A quadrilateral in the magnetic field B = 1.5

The vertices are (0, 0), (7, 3), (9, 4) and (1, 4). Bound the lowest eigenvalue λ₁ of the continuum (−i∇ − A)², with curl A = B and hard walls.

Bounds, including that on |A|, are rounded outwards (lower ones down, upper ones up). Percentages come from the printed bounds.

The flux is 1.5×16.5/2π = 3.94 quanta. Take A = B(0.2x − 0.8y + 1.5, 0.2x − 0.2y + 0.3).

corner | A/B | squared
(0, 0) | (1.5, 0.3) | 2.34
(7, 3) | (0.5, 1.1) | 1.46
(9, 4) | (0.1, 1.3) | 1.7
(1, 4) | (−1.5, −0.3) | 2.34

So |A| ≤ 1.53B, and by the triangle inequality no √λₙ moves faster than 1.53 per unit of B. If the bound so carried for level n exceeds Ritz value n − 1, Lehmann–Goerisch restores tight lower bounds below n. Each step thus spends at least one level. At B = 0, where Lehmann–Goerisch starts the chain from Liu's bound on a higher level, 1.8066 ≤ λ₁ ≤ 1.8067. Each row carries one bound to the next field, checks it against the Ritz value below it, and encloses λ₁ there.

at the old B | new B | carried bound | Ritz | λ₁
λ₂₈ ≥ 27.74 | 0.01 | (√27.74 − 0.0153)² ≥ 27.57 | λ₂₇ ≤ 26.47 | 1.806 to 1.807
λ₂₆ ≥ 25.50 | 0.02 | (√25.50 − 0.0153)² ≥ 25.34 | λ₂₅ ≤ 24.85 | 1.806 to 1.807
λ₂₄ ≥ 23.82 | 0.03 | (√23.82 − 0.0153)² ≥ 23.67 | λ₂₃ ≤ 23.13 | 1.806 to 1.807
λ₂₂ ≥ 22.21 | 0.04 | (√22.21 − 0.0153)² ≥ 22.06 | λ₂₁ ≤ 21.30 | 1.806 to 1.807
λ₂₀ ≥ 20.49 | 0.09 | (√20.49 − 0.0765)² ≥ 19.80 | λ₁₉ ≤ 19.27 | 1.808 to 1.809
λ₁₈ ≥ 18.78 | 0.13 | (√18.78 − 0.0612)² ≥ 18.25 | λ₁₇ ≤ 17.72 | 1.809 to 1.810
λ₁₇ ≥ 17.56 | 0.14 | (√17.56 − 0.0153)² ≥ 17.43 | λ₁₆ ≤ 17.10 | 1.810 to 1.811
λ₁₆ ≥ 16.97 | 0.17 | (√16.97 − 0.0459)² ≥ 16.59 | λ₁₅ ≤ 16.19 | 1.811 to 1.812
λ₁₅ ≥ 16.06 | 0.24 | (√16.06 − 0.1071)² ≥ 15.21 | λ₁₄ ≤ 14.98 | 1.816 to 1.817
λ₁₄ ≥ 14.85 | 0.27 | (√14.85 − 0.0459)² ≥ 14.49 | λ₁₃ ≤ 14.26 | 1.819 to 1.820
λ₁₃ ≥ 14.18 | 0.33 | (√14.18 − 0.0918)² ≥ 13.49 | λ₁₂ ≤ 13.36 | 1.825 to 1.826
λ₁₂ ≥ 13.25 | 0.44 | (√13.25 − 0.1683)² ≥ 12.05 | λ₁₁ ≤ 11.90 | 1.840 to 1.841
λ₁₁ ≥ 11.85 | 0.46 | (√11.85 − 0.0306)² ≥ 11.64 | λ₁₀ ≤ 11.55 | 1.843 to 1.844
λ₁₀ ≥ 11.48 | 0.54 | (√11.48 − 0.1224)² ≥ 10.66 | λ₉ ≤ 10.55 | 1.857 to 1.858
λ₉ ≥ 10.51 | 0.64 | (√10.51 − 0.153)² ≥ 9.541 | λ₈ ≤ 9.409 | 1.877 to 1.878
λ₈ ≥ 9.395 | 0.72 | (√9.395 − 0.1224)² ≥ 8.659 | λ₇ ≤ 8.593 | 1.896 to 1.897
λ₇ ≥ 8.568 | 0.85 | (√8.568 − 0.1989)² ≥ 7.443 | λ₆ ≤ 7.356 | 1.931 to 1.932
λ₆ ≥ 7.348 | 0.95 | (√7.348 − 0.153)² ≥ 6.541 | λ₅ ≤ 6.466 | 1.962 to 1.963
λ₅ ≥ 6.460 | 1.06 | (√6.460 − 0.1683)² ≥ 5.632 | λ₄ ≤ 5.538 | 1.999 to 2.000
λ₄ ≥ 5.535 | 1.24 | (√5.535 − 0.2754)² ≥ 4.315 | λ₃ ≤ 4.289 | 2.069 to 2.070
λ₃ ≥ 4.283 | 1.43 | (√4.283 − 0.2907)² ≥ 3.164 | λ₂ ≤ 3.130 | 2.153 to 2.154
λ₂ ≥ 3.128 | 1.5 | (√3.128 − 0.1071)² ≥ 2.760 | λ₁ ≤ 2.187 | 2.18681 to 2.18684

After 22 steps with 596 quintic functions (8.3 s), 2.18681 ≤ λ₁ ≤ 2.18684, a width of 0.0079% of the magnetic shift, which is about 2.18684 − 1.8066 = 0.38024. The Landau bound λ₁ ≥ B reaches 69% of λ₁, and the diamagnetic bound, which is the field-free 1.8066, reaches 83%. Uncertified, the field-free state has the position covariance C ≈ [0.682, 0.135; 0.135, 0.296], so its shift B² det C/tr C ≈ 0.423 in the best linear gauge is 1.11 times the true one.